Classical spins with Dzyaloshinskii–Moriya, off-diagonal and single-ion terms on the square lattice, with J₁, D₁, Γ₂ and A

The infinite square lattice consists of the integer points (x, y), with metric R² = x² + y². Each site has a classical unit vector S in three dimensions, and each pair of class 1 has the energy J₁ S·S′ + D₁ n·(S×S′) and each pair of class 2 has the energy −Γ₂ n_αn_β(S_αS′_β + S_βS′_α). For the separation (x, y) from S to S′, n is the shortest integer vector along (x, y, 0), and α, β are the axes on which n is not zero. Each site adds A S_z².

class | R² | example | pairs per site
1 | 1 | (0,0) to (1,0) | 2
2 | 2 | (0,0) to (1,1) | 2

Bound the ground-state energy per site, E₀, for (J₁, D₁, Γ₂, A) = (−1, −1, −1, 1), (−5, −2, 1, −3), (5, −1, −3, −2) and (3, 1, −2, 3).

Decimal bounds are rounded outwards (lower ones down, upper ones up). Gaps come from the printed bounds.

The Luttinger–Tisza method relaxes |S| = 1 on every site to ⟨|S|²⟩ = 1 on average. The energy is then a quadratic form in Fourier modes, so E₀ ≥ min λ(k), where λ is the lowest eigenvalue of Λ = ½ Σ M e^(ik·r), summed over the separations r, with M the matrix of a bond S·MS′ (and twice the single-ion matrix at r = 0). Here k·r = ux + vy. The nonzero upper entries are
Λ(x,x) = Λ(y,y) = J₁(cos u + cos v)
Λ(x,y) = 2Γ₂ sin u sin v
Λ(x,z) = −D₁ i sin v
Λ(y,z) = D₁ i sin u
Λ(z,z) = J₁(cos u + cos v) + A

Symmetric points of the zone, with some exact eigenvalues, are:
k₁ = (0°, 0°): 2J₁ (×2), 2J₁ + A
k₂ = (180°, 0°): 0 (×2), A
k₃ = (180°, 180°): −2J₁ (×2), A − 2J₁

For (−1, −1, −1, 1), the largest singular value of M is √2 in class 1 and 1 in class 2, and the single-ion term is at least 0, so term by term E₀ ≥ −2·√2 − 2·1 ≥ −4.83.
In floating point, λ = −2, 0, 2 at the symmetric points. The least found is −5/2, at k = (60°, 60°). A grid of N steps along each reciprocal period misses at most B(2π/N)²/8, where B sums bounds on Λ's second derivatives in those phases. With B = 8, the grids N = 8, 64, 8192 (refined only where needed, in interval arithmetic) have the least λ = −2.4142, −2.4984, −5/2, and so prove E₀ ≥ −3.04, −2.5081, −2.5001, in 0.1 s. The eigenvector there is linearly polarized.
Noncoplanar spins, optimized in the 18-site cell with periods (3,3), (3,−3) (directions not listed), have energies per site, coupling by coupling, of (−0.87986, −0.01919, −1.37972, 0.00411) and E ≤ −2.2746. So −2.5001 ≤ E₀ ≤ −2.2746. Relative to the size of the upper bound, the gaps were 112% (terms) and 9.9% (Luttinger–Tisza).

For (−5, −2, 1, −3), the largest singular value of M is √29 in class 1 and 1 in class 2, and the single-ion term is at least −3, so term by term E₀ ≥ −2·√29 − 2·1 − 3 ≥ −15.78.
Here λ = −13, −3, 7 at the symmetric points. The least found is −13, at k₁. With B = 18, the grids N = 8, 64, 8192 each have the least λ = −13, and so prove E₀ ≥ −14.4, −13.022, −13.0001.
Parallel spins along (0,0,−1) have energies (−10, 0, 0, −3) and E = −13. So −13.0001 ≤ E₀ ≤ −13. The gaps were 21% (terms) and 0.00077% (Luttinger–Tisza, all from the grid and rounding).

For (5, −1, −3, −2), the largest singular value of M is √26 in class 1 and 3 in class 2, and the single-ion term is at least −2, so term by term E₀ ≥ −2·√26 − 2·3 − 2 ≥ −18.20.
Here λ = 8, −2, −12 at the symmetric points. The least found is −12, at k₃. With B = 24, the grids N = 8, 64, 8192 each have the least λ = −12, and so prove E₀ ≥ −13.9, −12.029, −12.0001.
Collinear spins with periods (1,1), (1,−1), pointing along [0,0,1] at (0,0); [0,0,−1] at (1,0), have energies (−10, 0, 0, −2) and E = −12. So −12.0001 ≤ E₀ ≤ −12. The gaps were 52% (terms) and 0.00083% (Luttinger–Tisza, all from the grid and rounding).

For (3, 1, −2, 3), the largest singular value of M is √10 in class 1 and 2 in class 2, and the single-ion term is at least 0, so term by term E₀ ≥ −2·√10 − 2·2 ≥ −10.33.
Here λ = 6, 0, −6 at the symmetric points. The least found is −25/4, at k = (138.6°, 138.6°). With B = 16, the grids N = 8, 64, 8192 have the least λ = −6.2426, −6.2479, −25/4, and so prove E₀ ≥ −7.5, −6.268, −6.2501. The eigenvector there is linearly polarized.
Noncoplanar spins, optimized in the 10-site cell with periods (1,1), (5,−5) (directions not listed), have energies (−5.85171, −0.00085, −0.16211, 0.00018) and E ≤ −6.0144. So −6.2501 ≤ E₀ ≤ −6.0144. The gaps were 72% (terms) and 3.9% (Luttinger–Tisza).